Zero-point energy of ³⁹K³²S from local energies

The ²Π state of ³⁹K³²S, not rotating and with electron spin ignored, is modelled in cm⁻¹ on the whole line by

H = −1.161 d²/dx² + V, V = 13940y² + 200y³ + 1100y⁴, y = 1 − e⁻ˣ < 1.

Here x = 1.1(r − 2.858) for a bond length r in Å, and the reduced mass 17.562 u gives the kinetic coefficient K = 1.161. V was fitted to CCSD(T)/def2-TZVPP energies from 2.54 to 3.34 Å (rms error 1 cm⁻¹ about its unrounded minimum) and made to keep a single well outside that range; the rounded numbers define H.

Enclose the lowest eigenvalue E₀, and test the spectroscopic formulas for ³⁹K³²S against it. All claims are about this model, not about experiment.

Bounds, including any figure marked "at least", are rounded outwards (lower ones down, upper ones up). Slacks and percentages come from the printed numbers.

Expanding, V = 13940(x² − 0.9857x³ + 0.6407x⁴ + …). Perturbation theory then gives levels Y₀₀ + ωₑ(v + ½) − ωₑxₑ(v + ½)², with ωₑ = 2√(1.161·13940) = 254.435375, ωₑxₑ = 0.999041 and Dunham's constant Y₀₀ = 0.032221.

A Morse curve D(y − η)² has levels (2v + 1)√(KD)(1 − η) − K(v + ½)². With D = 13941.8 and η = −3.6×10⁻⁵, V minus that curve is about −1.807×10⁻⁵ − 1.004y − 1.8y² + 200y³ + 1100y⁴, which is at least −0.028 (lowest at y = 0.039). So

E₀ ≥ √(1.161·13941.8)·1.000036 − 1.161/4 − 0.028 ≥ 126.912.

For A = d/dx + W(y), H = K A†A + U with U = V − KW² + K(1 − y)dW/dy, so E₀ ≥ min U. A linear W repeats the Morse comparison. A term wy² in W would cancel the 200y³ at w ≈ 0.786, and keeps U bounded below for |w| < √(1100/1.161) = 30.8. Take

W = −0.49284 + 109.61y + 0.78y²,
U ≈ 126.9752 − 0.01116y − 9.581y² + 1.479y³ + 1099y⁴.

U has minima 126.9546 at y = −0.066 and 126.9540 at y = 0.066, so E₀ ≥ 126.954. That removes 48% of the Morse bound's slack. It is still 0.046 under the best upper bound below, 126.9998699. In an uncertified grid solution the discarded K⟨A†A⟩ accounts for 4.7×10⁻⁵ cm⁻¹, and the rest is the mean of U above the bound.

From above, take φ = exp(−109.21x − 109.7e⁻ˣ). Integrating by parts, 219.4⟨yⁿ⁺¹⟩ = (0.98 − n)⟨yⁿ⟩ + n⟨yⁿ⁻¹⟩, so ⟨y⟩ = 0.004467, ⟨y²⟩ = 0.00455747796, ⟨y³⟩ = 1.9530×10⁻⁵ and ⟨y⁴⟩ = 6.21376×10⁻⁵. The kinetic energy is 1.161·109.21/2, and

E₀ ≤ ⟨H⟩ ≈ 63.3964050 + 63.5312428 + 0.0039060 + 0.0683513, at most 126.999906.

The local energy Hφ/φ ≈ 127.083 − 2.547y − 31.58y² + 200y³ + 1100y⁴ has variance σ² = 0.027769. Also V ≥ 13960(y + 0.0001)² − 0.3, which puts E₁ above 379. Temple's inequality, E₀ ≥ ⟨H⟩ − σ²/(E₁ − ⟨H⟩), then lowers ⟨H⟩ by 0.027769/(379 − 126.999906) ≈ 0.0001102, to E₀ ≥ 126.999794.

Now multiply φ by a polynomial F(y). Any positive ψ gives Barta's bound E₀ ≥ min Hψ/ψ, which is the factorization with W = −ψ′/ψ; a linear program chooses F for it. Temple's bound uses the F of lowest energy (Ritz's). Each slack is the distance below 126.9998699, relative to the anharmonic shift |E₀ − ωₑ/2| = 0.218.

degree ≤ | Barta | slack | Temple | slack | Ritz (upper) | time
0 | 126.48 | 238% | 126.999794 | 0.035% | 126.999906 | 100 ms
2 | 126.922 | 36% | 126.999799 | 0.033% | 126.999904 | 400 ms
4 | 126.947 | 24% | 126.9998686 | 0.00060% | 126.9998702 | 500 ms
6 | 126.9980 | 0.86% | 126.9998698 | 4.6×10⁻⁵% | 126.9998699 | 700 ms
8 | 126.999819 | 0.023% | 126.9998698 | 4.6×10⁻⁵% | 126.9998699 | 1.2 s

Barta's certificate for degree ≤ 6 is F = 1 + 0.003213y + 0.03658y² − 0.2253y³ − 1.257y⁴ − 0.843y⁵ + 1.29y⁶. Its local energy dips to 126.99800 at y = −0.134, 126.99801 at y = −0.011 and 126.99800 at y = 0.101, while φ has an rms width of 0.067 in y. Sturm's theorem shows that neither F nor (H − 126.998)(Fφ)/φ has a root with y ≤ 1.

Barta's bound passes Temple's for φ alone at degree 8. For ³⁹K³²S the best enclosure is 126.9998698 ≤ E₀ ≤ 126.9998699 cm⁻¹. Hence ωₑ/2 = 127.218 is too high by at least 0.21, ωₑ/2 − ωₑxₑ/4 = 126.9679 is too low by at least 0.031 and ωₑ/2 − ωₑxₑ/4 + Y₀₀ = 127.000148 is too high by at least 0.00027.

Gaps and ratios use the printed bounds unless stated. Intermediate decimals and uncertified values are each rounded from full precision. The final lower bound is the table's at degree 6, and the worked certificates are lower rungs.